Three charges in a plane: a lower bound from the local energy, built term by term

Particles 1, 2 and 3 move in the xy plane with masses 1, 4 and 0.5 and charges −1, −1 and 1.5, and their centre of mass is at rest. The distances of 1 and 2 from 3 are a and b, and from each other u. Throughout, ∇² stands for Σ∇ᵢ²/mᵢ and ∇f·∇g for Σ∇ᵢf·∇ᵢg/mᵢ, summed over the moving particles. E is the ground-state energy. In units with ħ = 1, in which the Coulomb energy of unit charges at unit distance is 1,
  H = −∇²/2 + V, with V = −3/(2a) − 3/(2b) + 1/u.
A large variational calculation gives E ≈ −2.51715 (computed), and the continuum starts at −2. The task is to prove a lower bound without a basis set.

The configurations are |a − b| ≤ u ≤ a + b. The cosines of the triangle's angles at 1, 2 and 3 are c₁ = (a² + u² − b²)/(2au), c₂ = (b² + u² − a²)/(2bu) and c = (a² + b² − u²)/(2ab). The lowest state is unique and has no nodes, so it is a function of a, b and u. With Δ = ∇²,
  |∇a|² = 3, |∇b|² = 9/4, |∇u|² = 5/4, ∇a·∇b = 2c, ∇a·∇u = c₁, ∇b·∇u = c₂/4, Δa = 3/a, Δb = 9/(4b), Δu = 5/(4u).

The local energy of φ = exp(−S) is
  W = Hφ/φ = V + ΔS/2 − |∇S|²/2.
For any state ψ of this form, integration by parts gives ⟨ψ|H − W|ψ⟩ = ∫|∇ψ − ψ∇φ/φ|²/2 ≥ 0, so E ≥ inf W (Barta's inequality). Here S must be finite inside the region. It may have cusps, but no kink across a surface, which would add a delta function to W. W is concave in the coefficients of S, so optimizing them is a convex problem with one constraint for each configuration, and only a few constraints are active. Adding a multiple of f to S changes W at the rate Δf/2 − ∇S·∇f. It can raise the best bound by at most its coefficient times the sum of these rates, weighted by the active constraints' Lagrange multipliers. Limits are for ε → 0⁺. Where W diverges, the constraint is that its leading coefficient is not negative, and the rates are those of that coefficient. The rates use the printed coefficients. Multipliers and optimized values are only computed. The multipliers add up to 1, apart from those where W diverges, and negligible ones are left out. “Proved” means that W ≥ the bound, with its denominators cleared, was verified rigorously for all configurations by Bernstein subdivision. Proved bounds are rounded down, and the gaps and their percentages come from the bounds and E as printed.

Start with S = αa + βb + γu, for which
  W = 3(α − 1)/(2a) + 3(3β − 4)/(8b) + (5γ + 8)/(8u) − 3α²/2 − 9β²/8 − 5γ²/8 − 2αβc − αγc₁ − βγc₂/4.
With γ = 0, β = 1.34 and α = 1, E ≥ −6.3 is proved, which leaves a gap of 3.8 to the computed E.
At the optimum, the active constraints are:
  (1) a = 1/ε + 1, b = 1, u = 1/ε (particle 1 far away, in line on the same side of 3): W → −3α²/2 − 2αβ − αγ − 9β²/8 + βγ/4 − 5γ²/8 + 9β/8 − 3/2, multiplier 0.5
  (2) a = 1, b = 1/ε + 1, u = 1/ε (particle 2 far away, in line on the same side of 3): W → −3α²/2 − 2αβ + αγ − 9β²/8 − βγ/4 − 5γ²/8 + 3α/2 − 3/2, multiplier 0.5
  (3) a = 1 + ε, b = ε, u = 1 (particle 2 at 3, in line on the same side of 3): εW → 9β/8 − 3/2, multiplier 3.9
  (4) a = ε, b = 1 + ε, u = 1 (particle 1 at 3, in line on the same side of 3): εW → 3α/2 − 3/2, multiplier 3.3
Constraint (1) lies on a = 1/ε + ℓ, b = ℓ, u = 1/ε for some ℓ, where
  W → 3(3β − 4)/(8ℓ) − 3(α + 2β/3 + γ/3)²/2 − 11(β − γ)²/24.

Each new term comes from a scan of simple ones, with constants sized from the variational wave function. Every candidate in turn is added, with all the coefficients roughly optimized, and one is picked by how much of the gap it closes, with a penalty for a long Δf. The other candidates shown are sampled afterwards, favouring those that gain, but leaving out any that beat it or nearly tie. Pairs of the candidates shown are tried too, though some may be skipped. A pair is kept only if it looks clearly better than those tried that include the term picked and have no tiny coefficient. The search also tries dropping a term that it added earlier, or changing any constant in it. These tries are reported only when they are adopted.

Round 1. About 170 candidates are tried for a term δf, including these:
  f = u²/(a + b), Δf = 5/(a + b) − 3u²/(a(a + b)²) − 9u²/(4b(a + b)²) − u(4c₁ + c₂)/(a + b)² + u²(21 + 16c)/(2(a + b)³).
  f = ab/(a + b), Δf = (9a⁴ + 7a³b + 4ab³ − 16abu² + 12b⁴)/(4ab(a + b)³).
  f = (u − a)²/(10 + a + u)², Δf = −6(u − a)/(a(10 + a + u)²) + 5(u − a)/(2u(10 + a + u)²) + (17 − 8c₁)/(2(10 + a + u)²) − 6(u − a)²/(a(10 + a + u)³) − 5(u − a)²/(2u(10 + a + u)³) + 14(u − a)/(10 + a + u)³ + 3(17 + 8c₁)(u − a)²/(2(10 + a + u)⁴).
  f = b²/(a + u), Δf = 9/(a + u) − 3b²/(a(a + u)²) − 5b²/(4u(a + u)²) − b(8c + c₂)/(a + u)² + b²(17 + 8c₁)/(2(a + u)³).
With all the coefficients optimized again:
  f | rates at (1), (2), (3), (4) | weighted sum | best δ | bound
  u²/(a + b) | 8.24, 10.5, −1.13, −1.5 | 0.013 | no gain (meaning under about 1% of what is left to gain)
  ab/(a + b) | −3.9, −4.2, 1.1, 1.5 | 5.2 | 0.17 | −5.4
  (u − a)²/(10 + a + u)² | 0, 0, 0, −0.027 | −0.089 | no gain
  b²/(a + u) | 0, −6.5, 0, −1.5 | −8.2 | −0.075 | −5.7
Keep ab/(a + b), so that S = αa + βb + γu + δab/(a + b).
With δ = 0.17, γ = 0.08, β = 1.17 and α = 0.85, E ≥ −5.5 is proved, which leaves a gap of 3.0.
At the optimum, the active constraints are:
  (1) a = 1/ε² + 1/ε, b = 1/ε, u = 1/ε² (both far away, in line on the same side of 3): W → −3α²/2 − 2αβ − αγ − 2αδ − 9β²/8 + βγ/4 − 9βδ/4 − 5γ²/8 + γδ/4 − 9δ²/8, multiplier 0.9
  (2) a = 1/ε, b = 1/ε² + 1/ε, u = 1/ε² (both far away, in line on the same side of 3): W → −3α²/2 − 2αβ + αγ − 3αδ − 9β²/8 − βγ/4 − 2βδ − 5γ²/8 + γδ − 3δ²/2, multiplier 0.1
  (3) a = 1 + ε, b = ε, u = 1 (particle 2 at 3, in line on the same side of 3): εW → 9β/8 + 9δ/8 − 3/2, multiplier 3.1
  (4) a = 0.286ε, b = ε, u = 1.286ε (both at 3, in line on opposite sides of 3): the coefficient of 1/ε in W, multiplier 1

Round 2. About 170 candidates are tried for a term ηf, including these:
  f = ln(1 + b), Δf = 9/(4b(1 + b)²).
  f = ln(0.5 + a + b), Δf = 3/(a(0.5 + a + b)) + 9/(4b(0.5 + a + b)) − (21 + 16c)/(4(0.5 + a + b)²).
  f = (u − a)/(1 + a + u), Δf = −3/(a(1 + a + u)) + 5/(4u(1 + a + u)) − 3(u − a)/(a(1 + a + u)²) − 5(u − a)/(4u(1 + a + u)²) + 7/(2(1 + a + u)²) + (17 + 8c₁)(u − a)/(2(1 + a + u)³).
  f = a/(1 + b + u), Δf = 3/(a(1 + b + u)) − 2(2c + c₁)/(1 + b + u)² − 9a/(4b(1 + b + u)²) − 5a/(4u(1 + b + u)²) + a(7 + c₂)/(1 + b + u)³.
  f = ln(3 + b), Δf = 9/(4b(3 + b)) − 9/(4(3 + b)²).
With all the coefficients optimized again:
  f | rates at (1), (2), (3), (4) | weighted sum | best η | bound
  ln(1 + b) | 0, 0, 1.1, 1.1 | 4.5 | no gain
  ln(0.5 + a + b) | 0, 0, 0.75, 13 | 15 | 0.27 | −4.21
  (u − a)/(1 + a + u) | 0, 0, 0, −4.8 | −4.8 | −1.2 | −4.47
  a/(1 + b + u) | 0, 0, −0.28, 5.2 | 4.3 | 0.82 | −4.71
  ln(3 + b) | 0, 0, 0.38, 0.38 | 1.6 | no gain
Keep ln(0.5 + a + b), so that S = αa + βb + γu + δab/(a + b) + η ln(0.5 + a + b).
With η = 0.3, δ = 0.7, γ = 0.7, β = 0.74 and α = 0.34, E ≥ −4.26 is proved, which leaves a gap of 1.7.
At the optimum, the active constraints are:
  (1) a = 1.27, b = 0.22, u = 1.05 (in line on the same side of 3): multiplier 0.56
  (2) a = 0.19, b = 1.15, u = 0.96 (in line on the same side of 3): multiplier 0.35
  (3) a = 0.13, b = 0.14, u = 0.27 (in line on opposite sides of 3): multiplier 0.09

Round 3. About 170 candidates are tried for a term ζf, including these:
  f = u²/(a + b).
  f = (a − b)²/(0.5 + u), Δf = 6(a − b)/(a(0.5 + u)) − 9(a − b)/(2b(0.5 + u)) + (21 − 16c)/(2(0.5 + u)) − 5(a − b)²/(4u(0.5 + u)²) + (a − b)(c₂ − 4c₁)/(0.5 + u)² + 5(a − b)²/(2(0.5 + u)³).
  f = bu/(b + u), Δf = −(2a²bu − 5b⁴ + 3b³u + 7bu³ − 9u⁴)/(4bu(b + u)³).
  f = (u − a)²/(1 + a + u), Δf = −6(u − a)/(a(1 + a + u)) + 5(u − a)/(2u(1 + a + u)) + (17 − 8c₁)/(2(1 + a + u)) − 3(u − a)²/(a(1 + a + u)²) − 5(u − a)²/(4u(1 + a + u)²) + 7(u − a)/(1 + a + u)² + (17 + 8c₁)(u − a)²/(2(1 + a + u)³).
  f = abu/(10 + a + b + u)³.
  f = a(b − u)/(1 + b + u).
  f = a(b − u)/(2 + b + u).
With all the coefficients optimized again:
  f | rates at (1), (2), (3) | weighted sum | best ζ | bound
  u²/(a + b) | 3.9, 5.9, −17 | 2.7 | 0.14 | −3.95
  (a − b)²/(0.5 + u) | −6.4, −9.4, 12 | −5.8 | −0.20 | −3.29
  bu/(b + u) | −0.54, −0.85, 0.51 | −0.55 | −0.35 | −4.09
  (u − a)²/(1 + a + u) | 0.18, 0.83, −0.30 | 0.36 | no gain
  abu/(10 + a + b + u)³ | 0.00056, 0.0017, 0.00018 | 0.00092 | 70 | −4.17
  a(b − u)/(1 + b + u) | 2.8, 0.93, −2.6 | 1.7 | 0.20 | −3.98
  a(b − u)/(2 + b + u) | 2.0, 0.71, −1.5 | 1.2 | 0.21 | −4.05
Keep (a − b)²/(0.5 + u), so that S = αa + βb + γu + δab/(a + b) + η ln(0.5 + a + b) + ζ(a − b)²/(0.5 + u).
With ζ = −0.2, η = 0.16, δ = 0.04, γ = 0.3, β = 1.02 and α = 0.64, E ≥ −3.31 is proved, which leaves a gap of 0.79.
At the optimum, the active constraints are:
  (1) a = 0.87, b = 0.27, u = 0.76 (58° apart as seen from 3): multiplier 0.71
  (2) a = 0.24, b = 0.6, u = 0.58 (74° apart as seen from 3): multiplier 0.24
  (3) a = 1/ε² + 1/ε, b = 1/ε, u = 1/ε² (both far away, in line on the same side of 3): multiplier 0.05
  (4) a = ε², b = ε + ε², u = ε (both at 3, in line on the same side of 3): ε²W → 3α/2 + 3δ/2 + 3η − 3/2, multiplier 0.52

Round 4. The term ab/(a + b) now adds little, as the others alone can reach −3.30.
Drop it, so that S = αa + βb + γu + η ln(0.5 + a + b) + ζ(a − b)²/(0.5 + u).
With ζ = −0.21, η = 0.18, γ = 0.3, β = 1.02 and α = 0.64, E ≥ −3.31 is proved, which leaves a gap of 0.79.
At the optimum, the active constraints are:
  (1) a = 0.89, b = 0.29, u = 0.76 (55° apart as seen from 3): multiplier 0.79
  (2) a = 0.26, b = 0.66, u = 0.62 (70° apart as seen from 3): multiplier 0.21
  (3) a = ε², b = ε + ε², u = ε (both at 3, in line on the same side of 3): ε²W → 3α/2 + 3η − 3/2, multiplier 0.66

Round 5. About 170 candidates are tried for a term δf, including these:
  f = u²/(0.5 + a + b)², Δf = 5/(0.5 + a + b)² − 6u²/(a(0.5 + a + b)³) − 9u²/(2b(0.5 + a + b)³) − 2u(4c₁ + c₂)/(0.5 + a + b)³ + 3u²(21 + 16c)/(2(0.5 + a + b)⁴).
  f = u²/(0.5 + u), Δf = 5(2 + 3u + 2u²)/(1 + 2u)³.
  f = (b − u)²/(5 + b + u)³, Δf = 9(b − u)/(2b(5 + b + u)³) − 5(b − u)/(2u(5 + b + u)³) + (7 − c₂)/(5 + b + u)³ − 27(b − u)²/(4b(5 + b + u)⁴) − 15(b − u)²/(4u(5 + b + u)⁴) − 12(b − u)/(5 + b + u)⁴ + 6(7 + c₂)(b − u)²/(5 + b + u)⁵.
  f = 1/(2 + b + u), Δf = −9/(4b(2 + b + u)²) − 5/(4u(2 + b + u)²) + (7 + c₂)/(2 + b + u)³.
With all the coefficients optimized again:
  f | rates at (1), (2), (3) | weighted sum | best δ | bound
  u²/(0.5 + a + b)² | 1.9, 2.2, 0 | 2.0 | 0.17 | −3.15
  u²/(0.5 + u) | 0.13, 0.48, 0 | 0.20 | 2.0 | −3.06
  (b − u)²/(5 + b + u)³ | 0.018, 0.012, 0 | 0.017 | 6.1 | −3.22
  1/(2 + b + u) | 0.091, 0.20, 0 | 0.11 | 0.30 | −3.27
Keep u²/(0.5 + u), so that S = αa + βb + γu + η ln(0.5 + a + b) + ζ(a − b)²/(0.5 + u) + δu²/(0.5 + u).
With δ = 2, ζ = −0.24, η = 0.2, γ = −1.5, β = 0.97 and α = 0.62, E ≥ −3.07 is proved, which leaves a gap of 0.55.
At the optimum, the active constraints are:
  (1) a = 1.15, b = 0.35, u = 1.06 (66° apart as seen from 3): multiplier 0.96
  (2) a = 0.04, b = 0.19, u = 0.15 (in line on the same side of 3): multiplier 0.04

Round 6. About 170 candidates are tried for a term κf, including these:
  f = ln(0.5 + a + b − u), Δf = 3/(a(0.5 + a + b − u)) + 9/(4b(0.5 + a + b − u)) − 5/(4u(0.5 + a + b − u)) − (13 + 8c − 4c₁ − c₂)/(2(0.5 + a + b − u)²).
  f = u²/(a + b).
  f = ln(0.2 + a + b − u), Δf = 3/(a(0.2 + a + b − u)) + 9/(4b(0.2 + a + b − u)) − 5/(4u(0.2 + a + b − u)) − (13 + 8c − 4c₁ − c₂)/(2(0.2 + a + b − u)²).
  f = (b − u)²/(0.5 + a), Δf = 9(b − u)/(2b(0.5 + a)) − 5(b − u)/(2u(0.5 + a)) + (7 − c₂)/(0.5 + a) − 3(b − u)²/(a(0.5 + a)²) + 4(b − u)(c₁ − 2c)/(0.5 + a)² + 6(b − u)²/(0.5 + a)³.
With all the coefficients optimized again:
  f | rates at (1), (2) | weighted sum | best κ | bound
  ln(0.5 + a + b − u) | −5.0, 29 | −3.6 | −0.047 | −2.91
  u²/(a + b) | 2.7, 20 | 3.4 | 0.086 | −2.87
  ln(0.2 + a + b − u) | −9.7, 21 | −8.5 | −0.016 | −2.94
  (b − u)²/(0.5 + a) | 2.6, 4.0 | 2.7 | 0.064 | −2.96
Keep u²/(a + b), so that S = αa + βb + γu + η ln(0.5 + a + b) + ζ(a − b)²/(0.5 + u) + δu²/(0.5 + u) + κu²/(a + b).
With κ = 0.09, δ = 1.9, ζ = −0.24, η = 0.25, γ = −1.6, β = 0.96 and α = 0.613, E ≥ −2.88 is proved, which leaves a gap of 0.36.

So far, S = 0.613a + 0.96b − 1.6u + 0.25 ln(0.5 + a + b) − 0.24(a − b)²/(0.5 + u) + 1.9u²/(0.5 + u) + 0.09u²/(a + b)
gives E ≥ −2.88. The gap is 9.6% of the first one, and 70% of the binding energy. Optimized, all the terms give −2.87, and leaving out one that was added earlier would give:
  without ln(0.5 + a + b): −6.2
  without (a − b)²/(0.5 + u): −6.2
  without u²/(0.5 + u): −3.13

The search went further. Those steps are left out, as each gained little or was not proved, but they did lead to a better bound. The best one proved is E ≥ −2.8, which leaves a gap of 0.28, and comes from
  S = 0.63a + 0.477b − 1.6u + 0.23 ln(0.5 + a + b) − 0.234(a − b)²/(0.5 + u) + 1.68u²/(0.5 + u) + 0.09u²/(a + b) + 0.8 ln(10 + b² + u²) + 1.5 ln(3 + b).